The one-dimensional soft-Coulomb model of He₂

Four electrons on a continuous line repel by w(r) = 1/√(r² + 0.25), in atomic units. Fixed nuclei of charges 2 and 2 at x = −3 and 3 attract each with v(x) = −2/√((x + 3)² + 0.25) − 2/√((x − 3)² + 0.25). E is the lowest singlet, and E′ the lowest triplet. Nuclear repulsion is not included.

Bounds, including those on v, orbital energies and Onsager's cost, are rounded outwards (lower ones down, upper ones up). Gaps and the percentage recovered come from the printed numbers.

Cutting the line at ±15 with Neumann conditions can only lower E, and v ≥ −0.278 outside. With one, two, three or four electrons out there, their repulsion dropped and the rest bounded as below, the energy is at least −7.410 − 0.278 = −7.688, −5.860 − 2 × 0.278 = −6.416, −3.015 − 3 × 0.278 = −3.849 or −4 × 0.278 = −1.112. So a lower bound for |x| < 15 holds on the whole line, up to −7.688.

At the nuclei, v(3) = −2/√36.25 − 4 = −4.332. Inside the cuts, orbitals 1 to 8 have energies of at least −3.015, −3.015, −1.507, −1.426, −1.046, −0.819, −0.611, −0.477. Dropping w gives E ≥ −2 × 3.015 − 2 × 3.015 = −12.060.

Onsager: w is positive definite, so the four electrons with countercharges 1.4 and 1.4 at −3 and 3 have energy ≥ 0, self-terms included. In place of their repulsion, v becomes −0.6/√((x + 3)² + 0.25) − 0.6/√((x − 3)² + 0.25), at a cost of ½(4 + 1.4² + 1.4²)w(0) + 1.96w(6) ≤ 8.246. The new levels inside the cuts give E ≥ −2 × 0.740 − 2 × 0.724 − 8.246 = −11.174, recovering 27% of w's effect (about 3.32).

A preliminary trial state gives E ≤ −8.71. Bazley's inequality w ≥ P[P(w + c)⁻¹P]⁻¹P − c holds for any projection P and shift c > 0. If P keeps the orbital products with energy under the cutoff −8.71 + 6c, all others stay at or above −8.71, and a finite matrix gives the bound. Projected singly, the pairs in the orbitals (1,1,2,2), even or odd under exchange, would trade means for harmonic means:
pair | number | ⟨w⟩ | 1/⟨1/(w + 0.02)⟩ − 0.02
(1,1) even | 1 | 0.775 | 0.305
(1,2) odd | 3 | 0.775 − 0.605 ≈ 0.170 | 0.168
(1,2) even | 1 | 0.775 + 0.605 ≈ 1.380 | 1.195
(2,2) even | 1 | 0.775 | 0.305
First order is about −12.060 + 0.775 + 3 × 0.170 + 1.380 + 0.775 ≈ −8.620. The cutoff −8.59 keeps 41 singlets and gives −8.887. The best trial state's main configurations in the first eight orbitals have these uncertified weights.
orbitals | energy | in that matrix's lowest state | in the best trial state
(1,1,2,2) | −2 × 3.015 − 2 × 3.015 = −12.060 | 0.9703 | 0.9436
(1,2,2,5) | −3.015 − 2 × 3.015 − 1.046 = −10.091 | 0.0113 | 0.0166
(1,1,2,6) | −2 × 3.015 − 3.015 − 0.819 = −9.864 | 0.0097 | 0.0150
(1,2,3,4) | −3.015 − 3.015 − 1.507 − 1.426 = −8.963 | 0.0017 | 0.0042
(1,1,2,8) | −2 × 3.015 − 3.015 − 0.477 = −9.522 | 0.0015 | 0.0024
(1,1,4,4) | −2 × 3.015 − 2 × 1.426 = −8.882 | 0.0004 | 0.0013
all others | – | 0.0051 | 0.0169

Rayleigh–Ritz with walls at ±15 gives upper bounds, and gaps are relative to w's effect, 3.32.
c | cutoff | Neumann states | lower | upper | gap | time
0.02 | −8.59 | 41 | −8.89 | −8.71 | 5.4% | 60 ms
0.15 | −7.81 | 100 | −8.85 | −8.72 | 3.9% | 90 ms
0.3 | −6.91 | 266 | −8.809 | −8.732 | 2.3% | 0.15 s
0.5 | −5.71 | 775 | −8.784 | −8.738 | 1.4% | 0.57 s
So −8.784 ≤ E ≤ −8.738. The trial state has ⟨Σw⟩ ≈ 3.17 and largest natural occupations 1.986, 1.986, 0.013, 0.013, with 2.00 and 2.00 electrons nearest to x = −3 and 3.

The same method encloses the other state.
state | bound without w (inside the cuts) | main orbitals and weight | lower | upper | minus E
lowest triplet | −10.552 | (1,1,2,3), 53% | −7.856 | −7.798 | [0.882, 0.986]

Moving the two nuclei gives:
distance | nuclear repulsion | that plus E | E′ − E
5 | 4w(5) = 0.7960 | [−8.141, −8.068] | [0.868, 1.017]
5.5 | 4w(5.5) = 0.7243 | [−8.143, −8.068] | [0.863, 1.015]
6 | 4w(6) = 0.6644 | [−8.120, −8.073] | [0.882, 0.986]
6.5 | 4w(6.5) = 0.6136 | [−8.145, −8.068] | [0.856, 1.016]
7.5 | 4w(7.5) = 0.5322 | [−8.148, −8.067] | [0.852, 1.017]